Local energies for the spin-1/2 XXZ model on a graph of six sites and seven bonds

The bonds ⟨ij⟩ are 1–2, 1–3, 2–4, 2–5, 3–4, 3–5, 5–6. H = Σ J [SᵢˣSⱼˣ + SᵢʸSⱼʸ + Δ SᵢᶻSⱼᶻ], in the sector whose total Sᶻ is N below its maximum. Enclose the lowest eigenvalue E₀ for
  (a) N = 3; J = 4 on 2–5, 3–5 and 8 elsewhere; Δ = 0
  (b) N = 3; J = 4; Δ = 4
  (c) N = 3; J = 4; Δ = 1

Bounds are rounded outwards (lower ones down, upper ones up). Percentages come from the rounded numbers as printed.

(a) Turn sites 1, 4 and 5 by π about z, which reverses the sign of the transverse terms (Marshall). No off-diagonal element is positive, so by Perron–Frobenius some ground state is nonnegative and has every symmetry. Up to the site permutations (1 4) and (2 3), and flipping all spins, the amplitudes (with their weights) are ψ₁ on ↓↓↓↑↑↑ (4), ψ₂ on ↓↓↑↓↑↑ (4), ψ₃ on ↓↓↑↑↓↑ (8), ψ₄ on ↓↑↑↓↓↑ (2), ψ₅ on ↓↑↑↓↑↓ (2). The weight w counts the configurations that share an amplitude. H is symmetric for the squared norm Σ wψ², and ⟨H⟩ = Σ wψ(Hψ)/Σ wψ². On the amplitudes, H acts as
  (Hψ)₁ = −8ψ₂ − 4ψ₃
  (Hψ)₂ = −8ψ₁ − 2ψ₄
  (Hψ)₃ = −2ψ₁ − 4ψ₃ − 4ψ₄ − 4ψ₅
  (Hψ)₄ = −4ψ₂ − 16ψ₃ − 4ψ₅
  (Hψ)₅ = −16ψ₃ − 4ψ₄
The row sums are −12, −10, −14, −24, −20, so E₀ ≥ −24 (Gershgorin).

For any positive ψ, the lowest level is a weighted average of the entry-by-entry ratios Hψ/ψ, as the overlap of ψ with that nonnegative ground state shows. So the least ratio is a lower bound (Barta), while ⟨H⟩ is an upper bound. ψ = (1, 1, 2, 3, 3) gives Hψ = (−16, −14, −34, −48, −44), with ratios of about −16, −14, −17, −16, −14.67. The least gives E₀ ≥ −17, and ⟨H⟩ = (−64 − 56 − 544 − 288 − 264)/(4 + 4 + 32 + 18 + 18) = −16.

ψ = (7, 6, 14, 20, 19) gives Hψ = (−104, −96, −226, −324, −304), with ratios of about −14.86, −16, −16.14, −16.2, −16. The least gives E₀ ≥ −81/5 = −16.2, and ⟨H⟩ = (−2912 − 2304 − 25312 − 12960 − 11552)/(196 + 144 + 1568 + 800 + 722) = −5504/343 ≤ −16.0466.

ψ = (28, 25, 62, 89, 84) gives Hψ = (−448, −402, −996, −1428, −1348), with ratios of about −16, −16.08, −16.06, −16.04, −16.05. The least gives E₀ ≥ −16.08, and ⟨H⟩ = (−50176 − 40200 − 494016 − 254184 − 226464)/(3136 + 2500 + 30752 + 15842 + 14112) ≤ −16.0537.

Hence −16.08 ≤ E₀ ≤ −16.0537, a gap of 0.16% of the trial energy's depth below the best unsymmetrized configuration (at 0). Numerically (uncertified) E₀ ≈ −16.0538, so the lower bound has over 99% of the slack.

(b) Now
  (Hψ)₁ = −4ψ₁ − 4ψ₂ − 4ψ₃
  (Hψ)₂ = −4ψ₁ + 4ψ₂ − 2ψ₄
  (Hψ)₃ = −2ψ₁ − 6ψ₃ − 2ψ₄ − 2ψ₅
  (Hψ)₄ = −4ψ₂ − 8ψ₃ − 28ψ₄ − 2ψ₅
  (Hψ)₅ = −8ψ₃ − 2ψ₄ − 12ψ₅
The row sums are −12, −2, −12, −42, −22, so E₀ ≥ −42.

ψ = (1, 1, 1, 6, 2) gives Hψ = (−12, −12, −24, −184, −44), with ratios of about −12, −12, −24, −30.67, −22. The least gives E₀ ≥ −92/3 ≥ −30.6667, and ⟨H⟩ = (−48 − 48 − 192 − 2208 − 176)/(4 + 4 + 8 + 72 + 8) = −167/6 ≤ −27.8333.

ψ = (1, 2, 2, 18, 3) gives Hψ = (−20, −32, −56, −534, −88), with ratios of about −20, −16, −28, −29.67, −29.33. The least gives E₀ ≥ −89/3 ≥ −29.6667, and ⟨H⟩ = (−80 − 256 − 896 − 19224 − 528)/(4 + 16 + 32 + 648 + 18) ≤ −29.2256.

ψ = (3, 5, 8, 77, 13) gives Hψ = (−64, −146, −234, −2266, −374), with ratios of about −21.33, −29.2, −29.25, −29.43, −28.77. The least gives E₀ ≥ −206/7 ≥ −29.4286, and ⟨H⟩ = (−768 − 2920 − 14976 − 348964 − 9724)/(36 + 100 + 512 + 11858 + 338) ≤ −29.3796.

Hence −29.4286 ≤ E₀ ≤ −29.3796, a gap of 3.6% of the trial energy's depth below the best unsymmetrized configuration (at −28). Numerically E₀ ≈ −29.3880, so the lower bound has 83% of the slack.

(c) Now
  (Hψ)₁ = −ψ₁ − 4ψ₂ − 4ψ₃
  (Hψ)₂ = −4ψ₁ + ψ₂ − 2ψ₄
  (Hψ)₃ = −2ψ₁ − 3ψ₃ − 2ψ₄ − 2ψ₅
  (Hψ)₄ = −4ψ₂ − 8ψ₃ − 7ψ₄ − 2ψ₅
  (Hψ)₅ = −8ψ₃ − 2ψ₄ − 3ψ₅
The row sums are −9, −5, −9, −21, −13, so E₀ ≥ −21.

ψ = (1, 1, 2, 5, 3) gives Hψ = (−13, −13, −24, −61, −35), with ratios of about −13, −13, −12, −12.2, −11.67. The least gives E₀ ≥ −13, and ⟨H⟩ = (−52 − 52 − 384 − 610 − 210)/(4 + 4 + 32 + 50 + 18) = −109/9 ≤ −12.1111.

ψ = (4, 4, 7, 18, 10) gives Hψ = (−48, −48, −85, −218, −122), with ratios of about −12, −12, −12.14, −12.11, −12.2. The least gives E₀ ≥ −61/5 = −12.2, and ⟨H⟩ = (−768 − 768 − 4760 − 7848 − 2440)/(64 + 64 + 392 + 648 + 200) = −691/57 ≤ −12.1228.

ψ = (9, 9, 16, 41, 23) gives Hψ = (−109, −109, −194, −497, −279), with ratios of about −12.11, −12.11, −12.125, −12.12, −12.13. The least gives E₀ ≥ −279/23 ≥ −12.1305, and ⟨H⟩ = (−3924 − 3924 − 24832 − 40754 − 12834)/(324 + 324 + 2048 + 3362 + 1058) = −7189/593 ≤ −12.1231.

Hence −12.1305 ≤ E₀ ≤ −12.1231, a gap of 0.14% of the trial energy's depth below the best unsymmetrized configuration (at −7). Numerically E₀ ≈ −12.12311, so the lower bound has over 99% of the slack.